A four-state model of the occupation of 2e in the methyl anion, bounded by hand

The methyl anion, CH₃⁻, has three equal bonds from C, spaced evenly about the z axis at the polar angle ∠HCz, one of them in the yz plane. It has C–H = 1.14 Å and ∠HCz = 62°. Take the Coulomb Hamiltonian Ĥ of 8 electrons (2 more are frozen) in 7 orbitals: 2a₁² 1e⁴ 3a₁² of Hartree–Fock (RHF) in aug-cc-pVDZ, and the 3 virtual combinations closest to the STO-3G space. A is the occupation of 2e, the number of electrons in that shell.

Keep only the RHF determinant Φ and the normalized parts 1e² → 2e² of ĤΦ, 2a₁ 1e → 2e 4a₁ of ĤΦ and 1e 3a₁ → 2e 4a₁ of ĤΦ. In that order, rounding defines a finite model. With rows separated by semicolons, the energy above Φ's, in 0.01 Eh, is
H = [0, 19, 16, 7; 19, 159, −3, 3; 16, −3, 209, 4; 7, 3, 4, 148],
and A = 0.1B, with
B = [0, 0, 0, 0; 0, 20, 0, 0; 0, 0, 10, 0; 0, 0, 0, 10].
Enclose ⟨B⟩ in the lowest eigenvector ψ of H, whose eigenvalue is E₀. Bounds are rounded outwards.

The bounds on s² and 2sΔ, and the second proof's energy U, are rounded up before they are used. Widths and the percentage come from the printed numbers.

Without its first row and column, H has Gershgorin discs that start at 159 − 3 − 3 = 153, 209 − 3 − 4 = 202 and 148 − 3 − 4 = 141. By interlacing, its second eigenvalue is at least β = 141. The discs of B give 0 ≤ B ≤ 20. A trial vector with mean energy U and variance σ² is within an angle of ψ whose sine s obeys s² ≤ σ²/(σ² + (β − U)²). If B has mean b and variance Δ² in it, splitting ψ along and across it gives b − 2sΔ − s²(b − 0) ≤ ⟨B⟩ ≤ b + 2sΔ + s²(20 − b).

Φ itself has U = b = 0, σ² = 19² + 16² + 7² = 666 and Δ² = 0. So s² ≤ 666/(666 + 141²) ≈ 0.0325, 2sΔ ≤ 0, and ⟨B⟩ lies in [0.00, 0.65].

First-order perturbation theory gives (1, −19/159, −16/209, −7/148), and 20 times that rounds to v = (20, −2, −2, −1). Then v·v = 409, Hv = (−77, 65, −96, −22) and Bv = (0, −40, −20, −10), so U = −1456/409 ≈ −3.5599, σ² = 19854/409 − U² ≈ 35.870, b = 130/409 ≈ 0.318 and Δ² = 2100/409 − b² ≈ 5.033. So s² ≤ 35.870/(35.870 + 144.56²) ≈ 0.00172, 2sΔ ≤ 0.187, and ⟨B⟩ lies in [0.13, 0.54].

Correcting each entry but the first by its residual over H_ii − U gives (20, −2 − 57.9/162.6, −2 + 103.1/212.6, −1 + 25.6/151.6), and 5 times that rounds to v = (100, −12, −8, −4). Then v·v = 10224, Hv = (−384, 4, −52, 40) and Bv = (0, −240, −80, −40), so U = −38192/10224 ≈ −3.735524, σ² = 151776/10224 − U² ≈ 0.89093, b = 3680/10224 ≈ 0.360 and Δ² = 65600/10224 − b² ≈ 6.287. So s² ≤ 0.89093/(0.89093 + 144.736²) ≈ 4.26×10⁻⁵, 2sΔ ≤ 0.0328, and ⟨B⟩ lies in [0.327, 0.394].

A second proof needs no gap. If H + λB − L is positive, its mean in ψ gives λ⟨B⟩ ≥ L − E₀ ≥ L − U, with U = −3.7355 from the last v. Each L is just under the lowest eigenvalue of H + λB, found numerically, at the best of 12 round λ of each sign. For λ = 0.5 and L = −3.5769 that matrix is [3.5769, 19, 16, 7; 19, 172.5769, −3, 3; 16, −3, 217.5769, 4; 7, 3, 4, 156.5769]. Eliminating from the last row up, exactly but shown rounded, leaves [3.26395, 18.86588, 15.82117; 18.86588, 172.51942, −3.07664; 15.82117, −3.07664, 217.47471], then [2.11297, 19.0897; 19.0897, 172.47589], and finally 2.11297 − 19.0897²/172.47589 ≈ 0.0001. All pivots are positive, so ⟨B⟩ ≥ (−3.5769 + 3.7355)/0.5 = 0.3172.

For λ = −0.5 and L = −3.9215 that matrix is [3.9215, 19, 16, 7; 19, 152.9215, −3, 3; 16, −3, 207.9215, 4; 7, 3, 4, 146.9215]. Eliminating from the last row up, exactly but shown rounded, leaves [3.58799, 18.85707, 15.80942; 18.85707, 152.86024, −3.08168; 15.80942, −3.08168, 207.8126], then [2.38528, 19.09151; 19.09151, 152.81454], and finally 2.38528 − 19.09151²/152.81454 ≈ 0.0001. All pivots are positive, so ⟨B⟩ ≤ (−3.9215 + 3.7355)/(−0.5) = 0.372.

The second proof's interval is 1.2 times narrower than the first proof's best. Together they put ⟨B⟩ in [0.327, 0.372], and this model's ⟨A⟩ in [0.0327, 0.0372]. Diagonalization (uncertified) gives E₀ = −3.7402, a second eigenvalue of 146.9 against β = 141, and ⟨B⟩ = 0.344, of whose size the width is 13%. With all ¹A′ states of these orbitals, ⟨A⟩ would be 0.05; the bounds cover neither the truncation nor the rounding.